Second-order bounds on the dipole moment μ_y of 2-azetidinone

2-Azetidinone, C₃H₅NO, has the SMILES O=C1CCN1, whose order numbers its heavy atoms. The conformer taken has these (x, y, z) in Å and their images under x → −x: O1 (0, 0.09, −2.36), C2 (0, 0, −1.16), C3 (0, 0.98, 0.04), C4 (0, −0.29, 0.94), N5 (0, −1.08, −0.30), H on C3 (0.89, 1.61, 0.10), H on C4 (−0.90, −0.42, 1.56), H on N5 (0, −2.07, −0.47). Ĥ is the Coulomb Hamiltonian of 26 electrons (12 more are frozen) in 15 orbitals: 7a′² 8a′² 9a′² 10a′² 11a′² 1a″² 12a′² 13a′² 2a″² 3a″² 14a′² 15a′² 4a″² of Hartree–Fock (RHF) in cc-pVDZ, and the lowest 2 of the 11 virtual combinations closest to the STO-3G space. Its rounded integrals define a finite-basis problem, not the continuum one. Energies are in Eh, with totals counted from E(RHF) = −245.830 Eh. The Fock levels are 7a′ −1.264 (40% on N5), 8a′ −1.007 (32% on C3), 9a′ −0.898 (34% on C4), 10a′ −0.785, 11a′ −0.672 (53% on O1), 1a″ −0.671 (29% on H), 12a′ −0.641, 13a′ −0.552 (24% on O1), 2a″ −0.547 (40% on H), 3a″ −0.527 (30% on O1), 14a′ −0.519, 15a′ −0.412 (64% on O1), 4a″ −0.393 (58% on N5), 5a″ 0.285 (59% on C2) and 16a′ 0.466 (41% on C4). Percentages are uncertified weights of orbitals on atoms (all H together) and, below, of vectors in excitations i → a of the RHF determinant (only the largest are listed).

ψ is the lowest of 2150 ¹A′ states (in Cs), and A is the dipole moment μ_y, Σqy over all charges q, about the centre of nuclear charge (in D). Operators are projected on these states. Enclose ⟨A⟩ in ψ with a width quadratic in the error of the trial states φ: the normalized Møller–Plesset wavefunctions through a given order. A sharp floor under the second level may be used. Bounds are rounded outwards. Widths are taken from the printed bounds; other table entries, intermediate steps and diagnostics use unrounded values.

As exceptions, shares of the width and ratios quoted in the text come from the printed numbers. The bound s on the sine of φ's angle to ψ is rounded up.

The one-electron matrix of A has the rounded eigenvalues −7.57, −6.58, −3.17, −2.12, −1.26, −0.77, −0.5, −0.25, 0.7, 1.38, 2.32, 3.18, 4.23, 4.83, 7.86, and the frozen electrons add −0.60. Filling the unrounded ones from either end with 13 pairs gives A₋ = −21.5 ≤ A ≤ A₊ = 32.3. The second ¹A′ level (83% 4a″ → 5a″), rounded down, is β = 0.360. A verified Cholesky factorization of Ĥ − β plus a rank-one term proves that only ψ lies below it (this step needs the whole matrix, and is not timed below). Let E and a be the means in φ, r = (Ĥ − E)φ, σ = ‖r‖ and f = (A − a)φ. By Temple and Eckart, the sine of φ's angle to ψ is at most s = σ/√(σ² + (β − E)²).

For x ⊥ φ, subtracting [Ĥ, |x⟩⟨φ| − |φ⟩⟨x|] from A leaves ⟨A⟩ unchanged since ψ is an eigenstate (the hypervirial theorem). In φ, the mean becomes a′ = a − 2⟨r, x⟩ and the spread ρ = ‖f − Kx‖, where K is Ĥ − E projected off φ. Splitting ψ along and across φ then puts ⟨A⟩ between a′ ∓ 2sρ + s²(A∓ − a′ ∓ 2σ‖x‖), and solving Kx ≈ f removes the term linear in s.

Order 3 has E = −0.0346 and σ = 0.01232, so s = 0.01232/√(0.01232² + 0.3946²) ≈ 0.0313. It has a = −0.7339, ‖f‖ = 3.634 and ⟨r, f⟩ = 0.000694. On f, K has mean 0.67468 and root mean square 0.70852, so the best multiple is x = (0.67468/0.70852²) f = 1.34 f, with ρ = 3.634×√(1 − (0.67468/0.70852)²) ≈ 1.11. With x minimizing ρ among m vectors f, Kf, …:
m | ms | ρ | ‖x‖ | a′ | 2sρ | lower | upper
0 | – | 3.63 | 0 | −0.7339 | 0.227 | −0.99 | −0.47
1 | 14 | 1.11 | 4.88 | −0.7357 | 0.0693 | −0.83 | −0.63
2 | 29 | 0.634 | 5.52 | −0.7355 | 0.0396 | −0.80 | −0.66
4 | 45 | 0.232 | 6.01 | −0.7358 | 0.0145 | −0.771 | −0.689
8 | 64 | 0.0228 | 6.15 | −0.7353 | 0.00142 | −0.758 | −0.701
16 | 92 | 0.000132 | 6.15 | −0.7352 | 8.25×10⁻⁶ | −0.756 | −0.702

At m = 8 the bounds are −0.7353 − 0.00142 − 0.000974×(20.76 + 0.15) and −0.7353 + 0.00142 + 0.000974×(33.04 + 0.15). The two terms in ρ are then 5.0% of the width, against 87% at m = 0. The last x is 41% 4a″ → 5a″, 22% 3a″ → 5a″ and 8.9% 11a′ → 16a′, and its largest contributions to a′ − a are −0.017 (3a″ → 5a″), 0.0097 (4a″ → 5a″) and 0.0045 (2a″ → 5a″).

Diagonalization gives −0.73516, from which these errors are counted. Each row uses the first m within 15% of its best width, and the last column divides its width by 0.0504, the distance from RHF's −0.6848 to the uncertified true −0.7352 (A₋ or A₊ marks a bound no better than that):
φ | dimension | σ | s | error of a | of the last a′ | width at m = 0 | m used | lower | upper | relative width
RHF | 1 | 0.218 | 0.519 | 0.050 | 0.0021 | 24 | 2 | −8 | 10 | 360
order 1 | 196 | 0.0674 | 0.170 | 0.042 | −0.0014 | 4.2 | 4 | −1.5 | 0.4 | 38
order 2 | 2150 | 0.0269 | 0.0682 | 0.010 | −0.00012 | 1.4 | 8 | −0.84 | −0.57 | 5.4
order 3 | 2150 | 0.0123 | 0.0313 | 0.0013 | −3.8×10⁻⁶ | 0.52 | 8 | −0.758 | −0.701 | 1.1
order 4 | 2150 | 0.00590 | 0.0150 | −4.0×10⁻⁵ | −6.1×10⁻⁷ | 0.24 | 8 | −0.741 | −0.727 | 0.28
order 6 | 2150 | 0.00145 | 0.00368 | −5.0×10⁻⁵ | −3.3×10⁻⁷ | 0.055 | 16 | −0.73545 | −0.73471 | 0.015

From order 1 to order 6, s falls 46-fold, the plain width 76-fold and the corrected one 2600-fold. The RHF value, −0.684796, is first excluded by order 3, and order 6 proves that correlation in this space lowers ⟨A⟩ by 0.04991 to 0.05066 D. ⟨A⟩ is negative, as order 2 is the first to prove. Of the uncertified shift, −0.0504, changes of occupation (chiefly 2a″ −0.007, 3a″ −0.015, 4a″ −0.017, 5a″ +0.043 and 16a′ +0.014) supply 0.0191. The other −0.0695 is off-diagonal, A_pq times the density matrix, with its largest terms from 3a″–5a″ (2×1.18×(−0.0425) ≈ −0.10), 3a″–4a″ (2×1.88×0.00987 ≈ 0.037) and 2a″–3a″ (2×1.90×(−0.00956) ≈ −0.036).

Changing O1–C2 from 1.20 Å (moving its two sides rigidly), with new orbitals, order 6 gives:
O1–C2 | RHF | range | s | m | ρ | a′ | lower | upper
1.00 Å | −0.486 | [−22.4, 32] | 0.0013 | 16 | 4.8×10⁻⁵ | −0.525891 | −0.525925 | −0.525842
1.40 Å | −0.881 | [−21.1, 31.2] | 0.016 | 16 | 0.00047 | −0.950 | −0.955 | −0.942
1.60 Å | −1.06 | [−26.6, 24.9] | 0.034 | 16 | 0.0013 | −1.092 | −1.122 | −1.062
1.90 Å | −1.151 | [−25.9, 25.6] | 0.18 | 4 | 0.30 | −1.4 | −2.3 | −0.3

So ⟨A⟩ falls at each step up to 1.60 Å.